A sum of squares for the ionic Hubbard model on a graph of five sites and seven bonds

The operator cᵢσ removes an electron of spin σ, with nᵢσ = c†ᵢσcᵢσ and nᵢ = nᵢ↑ + nᵢ↓. Summing over both spins, over all sites and over the bonds 1–2, 1–3, 2–3, 2–4, 2–5, 3–4, 3–5, H = −Σ t(c†ᵢσcⱼσ + h.c.) + Σ U nᵢ↑nᵢ↓ + Σ ε nᵢ. There are N particles. Enclose the lowest eigenvalue E₀ for
  (a) t = −1 on 2–3 and 1 elsewhere; U = 3; ε = −2 on sites 2, 3 and 0 elsewhere; N = 4
  (b) t = 2; U = 1; ε = −2 on sites 2, 3 and 0 elsewhere; N = 4

Bounds are rounded outwards (lower ones down, upper ones up). Unless stated otherwise, percentages come from the rounded numbers as printed.

(a) The aim is to write the energy as a constant plus squares A†A, whose means cannot be negative. H is unchanged by complex conjugation, ↑ ↔ ↓ and the site permutations (1 4 5), (1 4) and (2 3). Average the ground state over the group that these generate, and write ≃ between operators that then have equal means. Then H ≃ −8n₂↑ − 24c†₁↑c₂↑ + 4c†₂↑c₃↑ + 9n₁↑n₁↓ + 6n₂↑n₂↓. Take
  A₁ = 6c₁↑ − 8c₂↑ − 6c₃↑ + 5c₄↑ + 5c₅↑ − 4n₃↓c₃↑
    A₁†A₁ = 36n₁↑ + 64n₂↑ + 36n₃↑ + 25n₄↑ + 25n₅↑ + 64n₃↑n₃↓ − (48c†₁↑c₂↑ + 36c†₁↑c₃↑ − 30c†₁↑c₄↑ − 30c†₁↑c₅↑ − 48c†₂↑c₃↑ + 40c†₂↑c₄↑ + 40c†₂↑c₅↑ + 30c†₃↑c₄↑ + 30c†₃↑c₅↑ − 25c†₄↑c₅↑ + 24n₃↓c†₁↑c₃↑ − 32n₃↓c†₂↑c₃↑ + 20n₃↓c†₃↑c₄↑ + 20n₃↓c†₃↑c₅↑ + h.c.) ≃ 86n₁↑ + 100n₂↑ − 448c†₁↑c₂↑ + 170c†₁↑c₄↑ + 96c†₂↑c₃↑ + 64n₂↑n₂↓ − 128n₂↑c†₁↓c₂↓ + 64n₂↑c†₂↓c₃↓
  A₂ = 5c†₁↑ + 12c†₂↑ + c†₃↑ + 5c†₄↑ + 6c†₅↑ − 4n₂↓c†₂↑
    A₂†A₂ = 231 − 25n₁↑ − 144n₂↑ − 80n₂↓ − n₃↑ − 25n₄↑ − 36n₅↑ + 80n₂↑n₂↓ − (60c†₁↑c₂↑ + 5c†₁↑c₃↑ + 25c†₁↑c₄↑ + 30c†₁↑c₅↑ + 12c†₂↑c₃↑ + 60c†₂↑c₄↑ + 72c†₂↑c₅↑ + 5c†₃↑c₄↑ + 6c†₃↑c₅↑ + 30c†₄↑c₅↑ − 20n₂↓c†₁↑c₂↑ − 4n₂↓c†₂↑c₃↑ − 20n₂↓c†₂↑c₄↑ − 24n₂↓c†₂↑c₅↑ + h.c.) ≃ 231 − 86n₁↑ − 225n₂↑ − 416c†₁↑c₂↑ − 170c†₁↑c₄↑ − 24c†₂↑c₃↑ + 80n₂↑n₂↓ + 128n₂↑c†₁↓c₂↓ + 8n₂↑c†₂↓c₃↓
  A₃ = n₂↑ − n₃↓ + 6n₁↑n₁↓
    A₃² = n₂↑ + n₃↓ + 36n₁↑n₁↓ − 2n₂↑n₃↓ + 12n₁↑n₁↓n₂↑ − 12n₁↑n₁↓n₃↓ ≃ 2n₂↑ + 36n₁↑n₁↓ − 2n₂↑n₃↓
  A₄ = 2c†₂↑c†₂↓ + c†₂↓c†₃↑ (a Q condition, as squares of pairs c†c† are called)
    A₄†A₄ = 5 − 4n₂↑ − 5n₂↓ − n₃↑ + 4n₂↑n₂↓ + n₂↓n₃↑ + (2c†₂↑c₃↑ − 2n₂↓c†₂↑c₃↑ + h.c.) ≃ 5 − 10n₂↑ + 4c†₂↑c₃↑ + 4n₂↑n₂↓ + n₂↑n₃↓ − 4n₂↑c†₂↓c₃↓
Let W = A₁†A₁ + A₂†A₂ + 9A₃² + 18A₄†A₄, and compare it with the energy term by term:
operator | coefficient in W | in 36H
c†₁↑c₂↑ | −448 − 416 = −864 | −864
c†₂↑c₃↑ | 96 − 24 + 18·4 = 144 | 144
n₁↑n₁↓ | 9·36 = 324 | 324
n₂↑n₂↓ | 64 + 80 + 18·4 = 216 | 216
n₂↑ | 100 − 225 + 9·2 + 18·(−10) = −287 | −288
n₁↑ | 86 − 86 = 0 | 0
c†₁↑c₄↑ | 170 − 170 = 0 | 0
n₂↑c†₁↓c₂↓ | −128 + 128 = 0 | 0
n₂↑c†₂↓c₃↓ | 64 + 8 + 18·(−4) = 0 | 0
n₂↑n₃↓ | 9·(−2) + 18 = 0 | 0
1 | 231 + 18·5 = 321 | 0
So 36H ≃ W − 321 − n₂↑. As ⟨W⟩ ≥ 0 and products of n's have means in [0, 1] and the other terms in [−½, ½], E₀ ≥ (−321 − 1)/36 = −161/18 ≥ −8.9445.

For an upper bound, fill the orthogonal orbitals (0, −1, 1, 0, 0) and (1, 1, 1, 1, 1) with both spins. Then γᵢⱼ = ⟨c†ᵢcⱼ⟩ for one spin is the sum of vᵢvⱼ/|v|² over the orbitals v, so γ₁₁ = γ₄₄ = γ₅₅ = γ₁₂ = γ₁₃ = γ₂₄ = γ₂₅ = γ₃₄ = γ₃₅ = 1/5, γ₂₂ = γ₃₃ = 7/10, γ₂₃ = −3/10. By Wick's theorem, ⟨nᵢnⱼ⟩ = γᵢᵢγⱼⱼ − γᵢⱼ², without the last term for opposite spins, so ⟨n₁↑n₁↓⟩ = ⟨n₄↑n₄↓⟩ = ⟨n₅↑n₅↓⟩ = 1/25, ⟨n₂↑n₂↓⟩ = ⟨n₃↑n₃↓⟩ = 49/100. This gives −24·(1/5) + 4·(−3/10) = −6 from the hopping, 9·(1/25) + 6·(49/100) = 33/10 from the interaction and −8·(7/10) = −28/5 from the site terms. So ⟨H⟩ = −83/10 = −8.3.

Hence −8.9445 ≤ E₀ ≤ −8.3, a gap of 11% of the energy that the trial state gains by hopping (6). Numerically (uncertified) E₀ ≈ −8.5456, so the lower bound has 62% of the slack. Of the unrounded lower bound's slack in the ground state, in shares rounded to add up, the squares in turn hold 13%, 27%, 56%, 2%, and the leftover terms 2%.

(b) Average as before. Then H ≃ −8n₂↑ − 48c†₁↑c₂↑ − 8c†₂↑c₃↑ + 3n₁↑n₁↓ + 2n₂↑n₂↓. Take
  A₁ = 4c₁↑ − 3c₂↑ − 3c₃↑ + 4c₄↑ + 4c₅↑
    A₁†A₁ = 16n₁↑ + 9n₂↑ + 9n₃↑ + 16n₄↑ + 16n₅↑ − (12c†₁↑c₂↑ + 12c†₁↑c₃↑ − 16c†₁↑c₄↑ − 16c†₁↑c₅↑ − 9c†₂↑c₃↑ + 12c†₂↑c₄↑ + 12c†₂↑c₅↑ + 12c†₃↑c₄↑ + 12c†₃↑c₅↑ − 16c†₄↑c₅↑ + h.c.) ≃ 48n₁↑ + 18n₂↑ − 144c†₁↑c₂↑ + 96c†₁↑c₄↑ + 18c†₂↑c₃↑
  A₂ = 4c†₁↑ + 7c†₂↑ + 7c†₃↑ + 4c†₄↑ + 4c†₅↑
    A₂†A₂ = 146 − 16n₁↑ − 49n₂↑ − 49n₃↑ − 16n₄↑ − 16n₅↑ − (28c†₁↑c₂↑ + 28c†₁↑c₃↑ + 16c†₁↑c₄↑ + 16c†₁↑c₅↑ + 49c†₂↑c₃↑ + 28c†₂↑c₄↑ + 28c†₂↑c₅↑ + 28c†₃↑c₄↑ + 28c†₃↑c₅↑ + 16c†₄↑c₅↑ + h.c.) ≃ 146 − 48n₁↑ − 98n₂↑ − 336c†₁↑c₂↑ − 96c†₁↑c₄↑ − 98c†₂↑c₃↑
Let W = A₁†A₁ + A₂†A₂:
operator | in W | in 10H
c†₁↑c₂↑ | −144 − 336 = −480 | −480
c†₂↑c₃↑ | 18 − 98 = −80 | −80
n₁↑n₁↓ | 0 | 30
n₂↑n₂↓ | 0 | 20
n₂↑ | 18 − 98 = −80 | −80
n₁↑ | 48 − 48 = 0 | 0
c†₁↑c₄↑ | 96 − 96 = 0 | 0
1 | 146 | 0
So 10H ≃ W − 146 + 30n₁↑n₁↓ + 20n₂↑n₂↓. Thus E₀ ≥ −73/5 = −14.6.

For an upper bound, fill the orthogonal orbitals (−1, 1, −1, −1, 2) and (1, 2, 2, 1, 1) with both spins. Then γ₁₁ = γ₄₄ = 19/88, γ₂₂ = γ₃₃ = 43/88, γ₅₅ = 13/22, γ₁₂ = γ₂₄ = 5/88, γ₁₃ = γ₃₄ = 27/88, γ₂₃ = 21/88, γ₂₅ = 19/44, γ₃₅ = −3/44. By Wick's theorem, ⟨n₁↑n₁↓⟩ = ⟨n₄↑n₄↓⟩ = 361/7744, ⟨n₂↑n₂↓⟩ = ⟨n₃↑n₃↓⟩ = 1849/7744, ⟨n₅↑n₅↓⟩ = 169/484. This gives −16·(5/88) − 16·(27/88) − 8·(21/88) − 8·(19/44) − 8·(−3/44) = −117/11 from the hopping, 2·(361/7744) + 2·(1849/7744) + 169/484 = 1781/1936 from the interaction and −8·(43/88) = −43/11 from the site terms. So ⟨H⟩ ≤ −13.6255.

Hence −14.6 ≤ E₀ ≤ −13.6255, a gap of 9.2% of the energy that the trial state gains by hopping (10.636). Numerically E₀ ≈ −14.1249, so the upper bound has 51% of the slack. The squares hold 3%, 5%, and the leftover terms 92%.